The equation of state of the Hubbard model on the triangular necklace

Spin-½ electrons move on an infinite one-dimensional lattice with sites A, B and C in each cell. Each cell's bonds, with the far end's cell offset in brackets, are of three types:
  α (in triangles): A–B, A–C
  β (in triangles): B–C
  γ (backbone): A–A(1)
Coordination numbers are 4 for A, and 2 for B and C.

  H = −Σ_bonds t T_ij + Σ_sites U d_i,

with T_ij = Σ_σ (c†_iσ c_jσ + h.c.), n_i = n_i↑ + n_i↓ and d_i = n_i↑ n_i↓. Here t = 1 and U = 5. Let e(n) be the ground-state energy per site at n electrons per site. What do bounds on it prove about the chemical potential, the charge gap at n = 4/3 and phase separation?

Bounds are rounded outwards (lower ones down, upper ones up), the lines' intercepts down and trial values Φ up; a tiny safety margin can shift even round values. Percentages come from the printed numbers.

Lower bounds come from Anderson's argument. In a symmetry-averaged state equivalent terms have equal means, so one cell of H − μ Σ n_i has the same mean as any cluster operator h with the same total coefficient for each type of term. That mean is at least the lowest level of h over all particle numbers. The equivalent sites are B ~ C. The coefficients are optimized on the sites A0 B0 C0 A1, and then on A0 A1 B1 C1 A2 B2 C2 A3, there with T_ij and S_i·S_j allowed on further pairs (S_i the spin at i), in 3 s a point. Sites are named by position, so B1 is site B of cell 1. Upper bounds are from matrix-product states of bond dimension up to 56. The gap between the two is given relative to the energy that the upper bound gains over uncorrelated sites, filled at random so as to minimize just the on-site terms.

At n = 4/3, with sites numbered from 1 as listed, the coefficients on four sites, at μ = 5.86, round to
  h = −2(T_12 + T_13)/2 − T_23 − T_14 + 3.69 d_1 + 1.31 d_4 + 10(d_2 + d_3)/2 − 4.03 n_1 − 1.83 n_4 − 11.72(n_2 + n_3)/2.
With 0, 1, 2, … electrons the lowest levels are about 0.00, −7.47, −13.88, −17.34, −19.82, −21.309, −21.313, −21.17, −20.16. The proved minimum gives e ≥ [−21.3129 + 5.86 × 4]/3 ≥ 0.7090. A separate certificate, not shown, has less rounded coefficients, and its own minimum over all particle numbers gives 0.7102.

The table's other lower bounds, including all those on 8 sites, come from separate certificates that are not shown. Unless stated otherwise, what follows uses the better lower bound in each row. Each certificate holds at every density, as a line of slope μ below e(n).
n | lower bound, 4 sites | lower bound, 8 sites | upper bound | uncorrelated sites | gap | the better bound's line
1/6 | −0.5001 | −0.4749 | −0.4547 | 0 | 4.4% | −0.0451 − 2.579n
1/3 | −0.8841 | −0.8025 | −0.7759 | 0 | 3.4% | −0.3339 − 1.406n
1/2 | −1.1550 | −0.9860 | −0.9678 | 0 | 1.9% | −0.566 − 0.84n
2/3 | −1.1675 | −1.0826 | −1.0799 | 0 | 0.25% | −1.1253 + 0.064n
5/6 | −1.0120 | −0.8975 | −0.8676 | 0 | 3.4% | −1.9842 + 1.304n
1 | −0.7406 | −0.5612 | −0.5245 | 0 | 7.0% | −4.0692 + 3.508n
4/3 | 0.7102 | 0.8317 | 0.8571 | 1.6667 | 3.1% | −5.699 + 4.898n
5/3 | 2.6800 | 2.7644 | 2.7982 | 3.3333 | 6.3% | −7.1473 + 5.947n
11/6 | 3.7396 | 3.7805 | 3.8071 | 4.1667 | 7.4% | −8.9667 + 6.953n
Exactly, e(0) = 0 and e(2) = 5.

Since e is convex, its slopes on either side of n lie between those of any chords to a lower and a higher density. The best chords give:
  n = 1/6: μ ≥ (−0.4749 − 0)/(1/6) ≥ −2.85 and μ ≤ (−0.7759 + 0.4749)/(1/6) ≤ −1.80
  n = 1/3: μ ≥ (−0.8025 + 0.4547)/(1/6) ≥ −2.09 and μ ≤ (−0.9678 + 0.8025)/(1/6) ≤ −0.99
  n = 1/2: μ ≥ (−0.9860 + 0.7759)/(1/6) ≥ −1.27 and μ ≤ (−1.0799 + 0.9860)/(1/6) ≤ −0.56
  n = 2/3: μ ≥ (−1.0826 + 0.9678)/(1/6) ≥ −0.69 and μ ≤ (−0.8676 + 1.0826)/(1/6) ≤ 1.29
  n = 5/6: μ ≥ (−0.8975 + 1.0799)/(1/6) ≥ 1.09 and μ ≤ (−0.5245 + 0.8975)/(1/6) ≤ 2.24
  n = 1: μ ≥ (−0.5612 + 0.8676)/(1/6) ≥ 1.83 and μ ≤ (0.8571 + 0.5612)/(1/3) ≤ 4.26
  n = 4/3: μ ≥ (0.8317 + 0.5245)/(1/3) ≥ 4.06 and μ ≤ (2.7982 − 0.8317)/(1/3) ≤ 5.90
  n = 5/3: μ ≥ (2.7644 − 0.8571)/(1/3) ≥ 5.72 and μ ≤ (3.8071 − 2.7644)/(1/6) ≤ 6.26
  n = 11/6: μ ≥ (3.7805 − 2.7982)/(1/6) ≥ 5.89 and μ ≤ (5 − 3.7805)/(1/6) ≤ 7.32
The charge gap at n = 4/3, the jump of the slope, is at most 5.90 − 4.06 = 1.84. Chords cannot show that it is positive.

If two densities coexist, e is linear between them. That rules out these pairs, and any that enclose them:
  0 and 1/3: mixed with weights 1/2 and 1/2, they have energy at least −0.4013, but e(1/6) ≤ −0.4547;
  1/6 and 1/2: mixed with weights 1/2 and 1/2, they have energy at least −0.7305, but e(1/3) ≤ −0.7759;
  1/3 and 2/3: mixed with weights 1/2 and 1/2, they have energy at least −0.9426, but e(1/2) ≤ −0.9678;
  1/2 and 5/6: mixed with weights 1/2 and 1/2, they have energy at least −0.9418, but e(2/3) ≤ −1.0799;
  2/3 and 1: mixed with weights 1/2 and 1/2, they have energy at least −0.8219, but e(5/6) ≤ −0.8676;
  5/6 and 4/3: mixed with weights 2/3 and 1/3, they have energy at least −0.3211, but e(1) ≤ −0.5245;
  1 and 5/3: mixed with weights 1/2 and 1/2, they have energy at least 1.1016, but e(4/3) ≤ 0.8571;
  5/3 and 2: mixed with weights 1/2 and 1/2, they have energy at least 3.8822, but e(11/6) ≤ 3.8071.

At a given μ the density minimizes e − μn. A line a + sn and a trial value Φ of e − μn then require a + (s − μ)n ≤ Φ.
  At μ = −0.5 the state with n = 2/3 reaches −0.7465, so n ≥ (−0.7465 + 0.5660)/(−0.84 + 0.5) ≥ 0.53 and n ≤ (−0.7465 + 1.1253)/(0.064 + 0.5) ≤ 0.68.
  At μ = 1 the state with n = 2/3 reaches −1.7465, so n ≥ (−1.7465 + 1.1253)/(0.064 − 1) ≥ 0.66 and n ≤ (−1.7465 + 1.9842)/(1.304 − 1) ≤ 0.79.
  At μ = 3 the state with n = 1 reaches −3.5245, so n ≥ (−3.5245 + 1.9842)/(1.304 − 3) ≥ 0.90 and n ≤ (−3.5245 + 4.0692)/(3.508 − 3) ≤ 1.08.
  At μ = 5 the state with n = 4/3 reaches −5.8095, so n ≥ (−5.8095 + 4.0692)/(3.508 − 5) ≥ 1.16 and n ≤ (−5.8095 + 7.1473)/(5.947 − 5) ≤ 1.42.